An electron around a charged core in a ring with a magnetic field: local-energy bounds

In effective atomic units, H = ½(−i∇ + A)² − 1/r acts in the 2D continuum region 3 < r < 6, with ψ = 0 on both walls. The vector potential A_φ = 0.125r describes a uniform field B = 0.25. States go as e^(imφ). Bound E, the lowest level with m = 0, from both sides. Levels are counted within that sector.

Bounds, including intermediate ones, are rounded outwards (lower ones down, upper ones up). Gaps and shortfalls come from the printed numbers.

Here ½(m/r + A_φ)² = 0.0078125r². Since −1/r + 0.0078125r² ≥ −0.264, and the lowest level without it is at least 0.5418, E ≥ 0.2778. The term 0.0078125r² is at least 9/128. Removing the walls at r = 3 and 6 lowers every level, to the Coulomb level n = 1/2, so E ≥ −1²/(2·0.5²) + 9/128 ≥ −1.930.

Put r = 3 + 3x and write the radial function as f(x). On 0 < x < 1,
  Hf = [−(64 + 64x)f″ − 64f′ − (303 − 243x − 243x² − 81x³)f]/(1152 + 1152x).
The boundary conditions are f(0) = 0 and f(1) = 0. If f > 0 inside, E lies between the extremes of the local energy e = Hf/f (Barta). For e to stay finite, f needs f″(0) = −f′(0) and f″(1) = −½f′(1).

For f = a₀ + a₁x + a₂x² + a₃x³ + a₄x⁴ that means a₀ = 0, a₁ + 2a₂ = 0, a₀ + a₁ + a₂ + a₃ + a₄ = 0 and a₁ + 6a₂ + 15a₃ + 28a₄ = 0, so f = 26x − 13x² − 32x³ + 19x⁴ = x(1 − x)(26 + 13x − 19x²). Then e = (7738 + 21835x + 15234x² + 648x³ − 3564x⁴ − 1539x⁵)/(29952 + 44928x − 6912x² − 21888x³), which is least at x = 0 and greatest at x = 1, so 0.258 ≤ E ≤ 0.876.

Degree 5 allows:
  f = x(1 − x)(20 + 10x − 29x² + 11x³) = 20x − 10x² − 39x³ + 40x⁴ − 11x⁵,
  f′ = 20 − 20x − 117x² + 160x³ − 55x⁴,
  f″ = −20 − 234x + 480x² − 220x³,
  (1152 + 1152x)·Hf = 11476x − 366x² − 12633x³ − 4807x⁴ + 2766x⁵ + 3888x⁶ + 567x⁷ − 891x⁸,
  e = (11476 + 11110x − 1523x² − 6330x³ − 3564x⁴ + 324x⁵ + 891x⁶)/(23040 + 34560x − 21888x² − 20736x³ + 12672x⁴).
Expand both polynomials in x^j(1 − x)^(6 − j):
j | numerator | denominator | ratio
0 | 11476 | 23040 | 0.4981
1 | 79966 | 172800 | 0.4628
2 | 226167 | 496512 | 0.4555
3 | 328198 | 698112 | 0.4701
4 | 251548 | 510336 | 0.4929
5 | 92520 | 186624 | 0.4958
6 | 12384 | 27648 | 0.4479
The denominators are positive, so f has no other zero and e is a weighted mean of the ratios. Rows 6 and 0 prove 0.4479 ≤ E ≤ 0.4981.

Degree 10 does better:
  f = x(1 − x)(1678 + 839x − 2312x² + 317x³ + 819x⁴ − 289x⁵ − 135x⁶ + 101x⁷ − 18x⁸) = 1678x − 839x² − 3151x³ + 2629x⁴ + 502x⁵ − 1108x⁶ + 154x⁷ + 236x⁸ − 119x⁹ + 18x¹⁰,
  f′ = 1678 − 1678x − 9453x² + 10516x³ + 2510x⁴ − 6648x⁵ + 1078x⁶ + 1888x⁷ − 1071x⁸ + 180x⁹,
  f″ = −1678 − 18906x + 31548x² + 10040x³ − 33240x⁴ + 6468x⁵ + 13216x⁶ − 8568x⁷ + 1620x⁸,
  (1152 + 1152x)·Hf = 916334x + 457875x² − 2176026x³ − 306079x⁴ + 1791969x⁵ − 487442x⁶ − 399275x⁷ + 250548x⁸ − 74121x⁹ + 35451x¹⁰ − 5427x¹¹ − 5265x¹² + 1458x¹³,
  e = (916334 + 1374209x − 801817x² − 1107896x³ + 684073x⁴ + 196631x⁵ − 202644x⁶ + 47904x⁷ − 26217x⁸ + 9234x⁹ + 3807x¹⁰ − 1458x¹¹)/(1933056 + 2899584x − 1696896x² − 2298240x³ + 1308672x⁴ + 610560x⁵ − 488448x⁶ − 39168x⁷ + 95616x⁸ − 20736x⁹).
Expand both polynomials in x^j(1 − x)^(11 − j):
j | numerator | denominator | ratio
0 | 916334 | 1933056 | 0.4740339
1 | 11453883 | 24163200 | 0.4740218
2 | 63338643 | 133617024 | 0.4740312
3 | 204710266 | 431865216 | 0.4740142
4 | 430250793 | 907693056 | 0.4740047
5 | 618541624 | 1304865792 | 0.4740270
6 | 621918533 | 1311913728 | 0.4740544
7 | 438319152 | 924615936 | 0.4740554
8 | 212719520 | 448732800 | 0.4740450
9 | 67857840 | 143147520 | 0.4740413
10 | 12832560 | 27072000 | 0.4740160
11 | 1092160 | 2304000 | 0.4740278
Rows 4 and 7 prove 0.4740047 ≤ E ≤ 0.4740554. Subdivision sharpens that to 0.4740209 ≤ E ≤ 0.4740438, with e least near x = 0.27.

The next level in the sector is Δ ≈ 1.65 higher. Polynomials fitted to flatten e about a numerical solution's energy, checked exactly, give:
degree | lower | upper | gap/Δ | seconds
6 | 0.462 | 0.489 | 0.016 | 0.009
8 | 0.47385 | 0.47421 | 2.2e-4 | 0.01
10 | 0.4740316 | 0.4740336 | 1.2e-6 | 0.01
12 | 0.474032526 | 0.474032572 | 2.8e-8 | 0.02

At E ≈ 0.4740 the eigenfunction's series begins x − 0.5x² − 1.88x³ + 1.57x⁴ + 0.301x⁵, and f/1678 begins x − 0.5x² − 1.88x³ + 1.57x⁴ + 0.299x⁵. The printed f of degree 10 has ⟨r⟩ ≈ 4.456, against 4.456 for the eigenfunction (both uncertified). Its bounds are 1.4e-5 Δ apart, while its mean energy agrees with E to 1e-8 Δ. The comparison bounds fall short of the best upper bound by 0.12 Δ (potential's minimum) and 1.5 Δ (free atom).

The sector's lowest level of H + g/r is concave in g, with slope ⟨1/r⟩. Local-energy bounds put it above 0.4968121 at g = 0.1, above 0.4512434 at g = −0.1 and below 0.4740326 at g = 0. The two chords give 0.227795 ≤ ⟨1/r⟩ ≤ 0.227892.